Weighted Anderson clusters for a spin-(½, 1, ½) Heisenberg strip with three sites, one square and two pentagons per cell

Each cell n ∈ ℤ has spins aₙ, bₙ and cₙ of lengths ½, 1 and ½ (ħ = 1), and

H = Σₙ [−aₙ·bₙ − aₙ·aₙ₊₁ + bₙ·cₙ + bₙ·cₙ₊₁ + cₙ·bₙ₊₁].

Bound the ground-state energy per cell, e, by sharing each coupling among its copies in a finite cluster, equally and then optimally.

Gaps and percentage ranges come from the printed, rounded bounds, and the ranges are rounded outwards (lower ends down, upper ends up).

If the translates of K add up to H, then e is at least K's lowest level. All bounds are verified and rounded outwards. On the consecutive sites a₁, b₁, c₁, a₂, b₂, c₂ (written a₁…c₂), equal shares give

K = −(1/2) (a₁·b₁ + a₂·b₂) − a₁·a₂ + (1/2) (b₁·c₁ + b₂·c₂) + b₁·c₂ + c₁·b₂.

The sectors of K begin at −2.101 for total spin 0 (6 multiplets), −2.259 for 1 (13), −3.0003 for 2 (11), −1.436 for 3 (5) and 0.75 for 4 (1). So e ≥ −3.001.

On b₁…b₃, equal shares give

K = −(1/2) (a₂·b₂ + a₃·b₃) − a₂·a₃ + (1/2) (b₁·c₁ + b₂·c₂ + c₁·b₂ + c₂·b₃) + b₁·c₂.

The lowest sectors of K begin at −2.051 for total spin 0 (13 multiplets), −2.176 for 1 (30), −2.460 for 2 (29) and −2.8321 for 3 (17). So e ≥ −2.833.

The lowest multiplet has ⟨a₂·b₂⟩ = 0.468 and ⟨a₃·b₃⟩ = 0.493; ⟨b₁·c₁⟩ = −0.74 and ⟨b₂·c₂⟩ = −0.55; ⟨c₁·b₂⟩ = −0.73 and ⟨c₂·b₃⟩ = −0.52. To first order, moving part of a positive coupling to a copy with a higher mean, or of a negative coupling to a copy with a lower mean, raises the level. Optimizing and rounding gives

K = −0.5 a₂·b₂ − 0.5 a₃·b₃ − a₂·a₃ + b₂·c₂ + b₁·c₂ + c₂·b₃.

The lowest sectors of K begin at −1.894 for total spin 1, −2.336 for 2, −2.7304 for 3 and −2.7304 for 4. The lowest is a root of 16λ³ + 16λ² − 69λ + 18. So e ≥ −2.731. These shares leave c₁ out altogether. This cluster's −2.729 in the table below uses the shares before rounding.

Matrix-product states of bond dimension χ give e ≤ −2.503 (χ = 2), −2.637 (χ = 4), −2.643 (χ = 8) and −2.644 (χ = 16 to 48). For 9 of the 16 clusters tried, picked by their results, the table has the lower bound with equal shares, that level's total spin, and the bound with optimized shares. A gap is the distance to −2.644 as a fraction of |e| ≈ 2.644.

cluster | spins | states | equal shares | total spin | gap | optimized | gap | time
a₁…c₂ | 6 | 144 | −3.001 | 2 | 14% | −3.001 | 14% | 0.03 s
b₁…b₃ | 7 | 432 | −2.833 | 3 | 7.1% | −2.729 | 3.2% | 0.1 s
c₁…a₄ | 8 | 576 | −2.948 | 2 | 11% | −2.942 | 11% | 0.09 s
a₁…b₃ | 8 | 864 | −2.812 | 7/2 | 6.4% | −2.725 | 3.1% | 0.1 s
b₁…c₃ | 8 | 864 | −2.799 | 5/2 | 5.9% | −2.724 | 3.0% | 0.2 s
a₁…c₃ | 9 | 1728 | −2.796 | 3 | 5.7% | −2.720 | 2.9% | 0.4 s
b₁…b₄ | 10 | 5184 | −2.748 | 4 | 3.9% | −2.695 | 1.9% | 0.6 s
b₁…c₄ | 11 | 10368 | −2.747 | 7/2 | 3.9% | −2.689 | 1.7% | 0.9 s
a₁…b₄ | 11 | 10368 | −2.736 | 9/2 | 3.5% | −2.694 | 1.9% | 6 s

So −2.689 ≤ e ≤ −2.644. The lower bound comes from the row b₁…c₄, whose shares are listed below. Optimized, b₁…b₃ already beats the −2.736 of eleven spins with equal shares. On a₁…c₃ optimizing gains 0.076. With the rest kept equal, reweighting aₙ·bₙ and aₙ·aₙ₊₁ alone recovers 7% of the unrounded gain; bₙ·cₙ, bₙ·cₙ₊₁ and cₙ·bₙ₊₁ alone, 99.8% (separate gains need not add up).

On b₁…c₄, the rounded shares below, listed from left to right, prove e ≥ −2.689. At the optimum, some state of the lowest level gives all copies of a term one mean. The means are uncertified.

term | copies' means at equal shares | new shares | common mean at the optimum | trial state
aₙ·bₙ | 0.46, 0.46, 0.47 | −0.44, −0.64, 0.08 | 0.475 | 0.468
aₙ·aₙ₊₁ | 0.25, 0.25 | −0.13, −0.87 | 0.248 | 0.249
bₙ·cₙ | −0.72, −0.58, −0.58, −0.68 | 0.03, 0.47, 0.47, 0.03 | −0.642 | −0.658
bₙ·cₙ₊₁ | −0.73, −0.64, −0.75 | 0.42, 0.47, 0.11 | −0.661 | −0.635
cₙ·bₙ₊₁ | −0.74, −0.62, −0.69 | 0.09, 0.53, 0.38 | −0.663 | −0.635

The classical energy is −2.25, so fluctuations deepen it by 17.5 to 19.6%. Linear spin-wave theory gives −2.6265, above [−2.689, −2.644].

With coupling J on bₙ·cₙ, bₙ·cₙ₊₁ and cₙ·bₙ₊₁, the cluster b₁…b₃ has these rounded best shares. The upper bounds use χ ≤ 16.

J | equal-share bound | shares of aₙ·bₙ | bₙ·cₙ | cₙ·bₙ₊₁ | e ≥ | e ≤
0.25 | −1.263 | −0.5, −0.5 | 0, 0.25 | 0, 0.25 | −1.238 | −1.210
0.5 | −1.784 | −0.5, −0.5 | 0, 0.5 | 0, 0.5 | −1.734 | −1.684
1.5 | −3.885 | −0.5, −0.5 | 0, 1.5 | 0, 1.5 | −3.730 | −3.609
2 | −4.938 | −0.5, −0.5 | 0, 2 | 0, 2 | −4.729 | −4.577